16 repelling beads joined by 32 springs into a circulant graph

Classical beads a to p move in three dimensions. Each of the springs ab, ad, aj, ap, bc, be, bo, cd, ch, cj, de, di, ef, ep, fg, fm, fo, gh, gl, gn, hi, hk, ij, il, jk, kl, kn, lm, mn, mp, no, op has the energy r²/2, and each of the 120 pairs of beads adds 1/r, r being their distance. Springs can cross. Enclose the lowest energy E₀.

Bounds are rounded outwards (lower ones down, upper ones up), the best c down, and energies in other dimensions up. Unless stated otherwise, gaps come from the printed bounds, and shares of the gap are rounded so that they add up.

For any w > 0, 1/r ≥ m(w) − wr²/2 with m = (3/2)w^(1/3), and equality at w = 1/r³. Giving each pair a weight w leaves Σ m(w) plus a quadratic form in the positions, with the matrix Ω = L − L(w), where L is the springs' graph Laplacian and L(w) that of the weights. So Ω ⪰ 0 proves E₀ ≥ Σ m(w).

Equal weights. The degrees are 4, 4, 4, 4, 4, 4, 4, 4, 4, 4, 4, 4, 4, 4, 4, 4, and det(λ − L) = λ(λ − 4)⁶(λ − 8)(λ⁴ − 16λ³ + 88λ² − 192λ + 136)². Its lowest nonzero root, 1.38687, must cover the eigenvalue 16w of L(w), so w = 0.08667 (rounded down) and E₀ ≥ 79.65.

Paths. There are 32, 48, 32, 8 pairs at graph distances D = 1, 2, 3, 4. Try w = c/D³. By Cauchy–Schwarz a pair's r² is at most D times the sum of r² along a shortest path, so it loads each spring there by c/D², shared equally among such paths. The loads, divided by c, are
aj ap bc bo ch de di ef fg gh il jk kn lm mp no: 1 + (11/3)/4 + (15/4)/9 + (6/5)/16 = 2.4083
ab ad be cd cj ep fm fo gl gn hi hk ij kl mn op: 1 + (7/3)/4 + (9/4)/9 + (4/5)/16 = 1.8833
Loads up to 1 keep Ω ⪰ 0, so c ≈ 0.4152. The unrounded c gives m ≈ 1.1191, 0.5595, 0.3730, 0.2798 and E₀ ≥ 76.84. Testing Ω directly allows c = 0.5747, for 85.63.

Free weights. E is convex in the Gram matrix of the beads, so its minimum in 15 dimensions is easy to find, and its unrounded distances give the best w, here rounded down.
pairs | D | r | w | m | r in 3D
ab ad be cd cj ep fm fo gl gn hi hk ij kl mn op | 1 | 1.233 | 0.533 | 1.2162 | 0.85–1.43
aj ap bc bo ch de di ef fg gh il jk kn lm mp no | 1 | 1.528 | 0.28 | 0.9813 | 1.50–1.78
ac ae bd bp ci dj eo fn fp gk gm hj hl ik ln mo | 2 | 1.615 | 0.237 | 0.9283 | 1.15–1.90
ai ao bf bj ce ck dh dp em fl gi go hn jl km np | 2 | 2.138 | 0.102 | 0.7008 | 2.00–2.29
ak am bh bn cg co df dl eg ei fh im jn jp ko lp | 2 | 2.556 | 0.0599 | 0.5869 | 2.48–2.93
af ah bi bm cl cp dk do ej en fk gj gp hm in lo | 3 | 2.608 | 0.0563 | 0.5749 | 2.51–2.85
al an bg bk cf cn dg dm eh el fi ho ip jm jo kp | 3 | 2.760 | 0.0475 | 0.5432 | 2.69–3.02
ag bl cm dn ek fj hp io | 4 | 3.023 | 0.0361 | 0.4957 | 2.96–3.31
Ω has the diagonal 1.333, 1.333, 1.333, 1.333, 1.333, 1.333, 1.333, 1.333, 1.333, 1.333, 1.333, 1.333, 1.333, 1.333, 1.333, 1.333, and exact elimination finds only the positive pivots 1.33, 1.17, 0.943, 1.04, 0.712, 0.784, 0.785, 0.320, 0.353, 0.419, 0.302, 0.02, 0.05, 0.01, 0.01. So E₀ ≥ 92.47. Weights of 14 digits (0.04 s) give 92.52, and with the best of 150 descents in 3D,
92.52 ≤ E₀ ≤ 94.76.

Relative to the upper bound, the gap is 16% with equal weights, 19% with paths, 9.6% with the best c and 2.4% with free weights. The relaxed optimum spans 4 dimensions (numerically), with Σx² = 14.7, 14.7, 3.59, 3.59 along its principal axes. The trial has Σx² = 17.2, 16.5, 5.24. Of the gap, from unrounded values, 15.4% is the quadratic form Ω, and the tangents lose 84.6%, led by the rows of ab (41.7%), ac (28.2%) and aj (7.4%). The best energies found in 1D (136.73) and in 2D (98.69) obey the same bound.